26 free fermions in a polyomino of 14 squares

· · · A ·
B C D E ·
F G H I J
K L M · ·
· N · · ·

A to N are unit squares. Spinless fermions fill the lowest 26 levels λₙ of the continuum −∇² in their union, which has hard walls. Bound each level and the total energy. How evenly do they spread?

Bounds are rounded outwards (lower ones down, upper ones up). Gaps and percentages come from the printed bounds.

With area 14, the Li–Yau bound on the sum is 2π×26²/14 ≥ 303.3. Cutting the region into rectangles, and freeing each side that isn't entirely wall, lowers every level. A rectangle's levels are π² times the sum of (half-waves/length)² along x and y:

piece | size | hard on | levels/π²
AE | 1×2 | right, top | (1/2)² + (1/4)² = 5/16; (1/2)² + (3/4)² = 13/16; (1/2)² + (5/4)² = 29/16; (3/2)² + (1/4)² = 37/16; too high: (3/2)² + (3/4)² = 45/16
BCDFGHKLM | 3×3 | left, top | (1/6)² + (1/6)² = 1/18; (1/6)² + (1/2)² = 5/18; (1/2)² + (1/6)² = 5/18; (1/2)² + (1/2)² = 1/2; (1/6)² + (5/6)² = 13/18; (5/6)² + (1/6)² = 13/18; (1/2)² + (5/6)² = 17/18; (5/6)² + (1/2)² = 17/18; (1/6)² + (7/6)² = 25/18; (5/6)² + (5/6)² = 25/18; (7/6)² + (1/6)² = 25/18; (1/2)² + (7/6)² = 29/18; (7/6)² + (1/2)² = 29/18; (5/6)² + (7/6)² = 37/18; (7/6)² + (5/6)² = 37/18; (1/6)² + (3/2)² = 41/18; (3/2)² + (1/6)² = 41/18; too high: (1/2)² + (3/2)² = 5/2
IJ | 2×1 | right, bottom | (1/4)² + (1/2)² = 5/16; (3/4)² + (1/2)² = 13/16; (5/4)² + (1/2)² = 29/16; (1/4)² + (3/2)² = 37/16; too high: (3/4)² + (3/2)² = 45/16
N | 1×1 | left, right, bottom | 1 + (1/2)² = 5/4; too high: 1 + (3/2)² = 13/4

Hard partitions raise every level:

piece | size | levels/π²
AEI | 1×3 | 1 + (1/3)² = 10/9; 1 + (2/3)² = 13/9; 1 + 1 = 2; 1 + (4/3)² = 25/9; too high: 1 + (5/3)² = 34/9
BCDFGHKLM | 3×3 | (1/3)² + (1/3)² = 2/9; (1/3)² + (2/3)² = 5/9; (2/3)² + (1/3)² = 5/9; (2/3)² + (2/3)² = 8/9; (1/3)² + 1 = 10/9; 1 + (1/3)² = 10/9; (2/3)² + 1 = 13/9; 1 + (2/3)² = 13/9; (1/3)² + (4/3)² = 17/9; (4/3)² + (1/3)² = 17/9; 1 + 1 = 2; (2/3)² + (4/3)² = 20/9; (4/3)² + (2/3)² = 20/9; 1 + (4/3)² = 25/9; (4/3)² + 1 = 25/9; (1/3)² + (5/3)² = 26/9; (5/3)² + (1/3)² = 26/9; (2/3)² + (5/3)² = 29/9; (5/3)² + (2/3)² = 29/9; (4/3)² + (4/3)² = 32/9; too high: 1 + (5/3)² = 34/9
J, N | 1×1 | 1 + 1 = 2; too high: 1 + 2² = 5

Crouzeix–Raviart levels μₙ on triangles of diameter at most h give 1/λₙ ≤ 1/μₙ + (0.1893h)² (Liu). This proves λ₂₉ ≥ 33.5, which lets the Lehmann–Goerisch method turn 28 piecewise polynomial Ritz functions into lower bounds. Level by level, there are four lower bounds and two upper ones:

n | ≥ cut | ≥ enclosing 5×5 box | ≥ Liu | ≥ Lehmann | ≤ Ritz | ≤ partitioned
1 | 0.54 | 0.78 | 1.86 | 1.87116 | 1.87118 | 2.20
2 | 2.74 | 1.97 | 3.84 | 3.86590 | 3.86592 | 5.49
3 | 2.74 | 1.97 | 5.06 | 5.09326 | 5.09327 | 5.49
4 | 3.08 | 3.15 | 6.37 | 6.40448 | 6.40449 | 8.78
5 | 3.08 | 3.94 | 8.44 | 8.48980 | 8.48982 | 10.97
6 | 4.93 | 3.94 | 9.24 | 9.31228 | 9.31231 | 10.97
7 | 7.12 | 5.13 | 10.30 | 10.38464 | 10.38467 | 10.97
8 | 7.12 | 5.13 | 10.48 | 10.56225 | 10.56228 | 14.26
9 | 8.01 | 6.71 | 12.84 | 12.92272 | 12.92274 | 14.26
10 | 8.01 | 6.71 | 13.45 | 13.54169 | 13.54171 | 14.26
11 | 9.32 | 7.10 | 14.18 | 14.28662 | 14.28665 | 18.65
12 | 9.32 | 7.89 | 14.69 | 14.79175 | 14.79178 | 18.65
13 | 12.33 | 7.89 | 16.42 | 16.54079 | 16.54082 | 19.74
14 | 13.70 | 9.86 | 17.52 | 17.66198 | 17.66201 | 19.74
15 | 13.70 | 9.86 | 18.59 | 18.75787 | 18.75790 | 19.74
16 | 13.70 | 10.26 | 19.60 | 19.73920 | 19.73921 | 19.74
17 | 15.90 | 10.26 | 20.16 | 20.37881 | 20.37889 | 21.94
18 | 15.90 | 11.44 | 21.16 | 21.36428 | 21.36433 | 21.94
19 | 17.88 | 11.44 | 23.07 | 23.33877 | 23.33890 | 27.42
20 | 17.88 | 12.63 | 23.31 | 23.57262 | 23.57278 | 27.42
21 | 20.28 | 13.42 | 24.66 | 24.90956 | 24.90978 | 27.42
22 | 20.28 | 13.42 | 25.57 | 25.86655 | 25.86683 | 28.52
23 | 22.48 | 14.60 | 27.17 | 27.50735 | 27.50781 | 28.52
24 | 22.48 | 14.60 | 28.68 | 29.02361 | 29.02458 | 31.81
25 | 22.82 | 15.79 | 28.88 | 29.31479 | 29.31535 | 31.81
26 | 22.82 | 15.79 | 29.99 | 30.41705 | 30.41859 | 35.10

Below, bracketing sums the cut and partitioned columns, and the finer Liu row and the last row sum theirs. The other rows are separate runs. Rows with a polynomial degree use Lehmann–Goerisch and Ritz, on meshes that are plain or graded towards the re-entrant corners. Liu's totals are compared with the last upper bound.

method | size | total ≥ | total ≤ | gap/upper | time
bracketing | 4 and 4 pieces | 318 | 496 | 36% | –
Liu, h = 0.35 | 632 edges | 384.7 | – | 13% | 0.1 s
Liu, h = 0.088 | 10592 edges | 435.5 | – | 1.0% | 2.7 s
degree 2 | 185 functions | no bound, as Ritz value 28 is 35.05 | 460.4 | – | 20 ms
degree 3 | 445 functions | 430 | 442 | 2.7% | 70 ms
degree 3, graded | 955 functions | 436.3 | 440.6 | 0.98% | 0.1 s
degree 5, graded | 4201 functions | 439.9197 | 439.9246 | 0.0011% | 0.5 s

A uniform gas would have 1.86 particles per unit area. The trial determinant has these densities, uncertified:

   ·    ·    · 1.20    ·
1.62 2.05 2.03 1.96    ·
2.05 2.50 2.49 1.97 1.23
1.59 2.43 1.71    ·    ·
   · 1.17    ·    ·    ·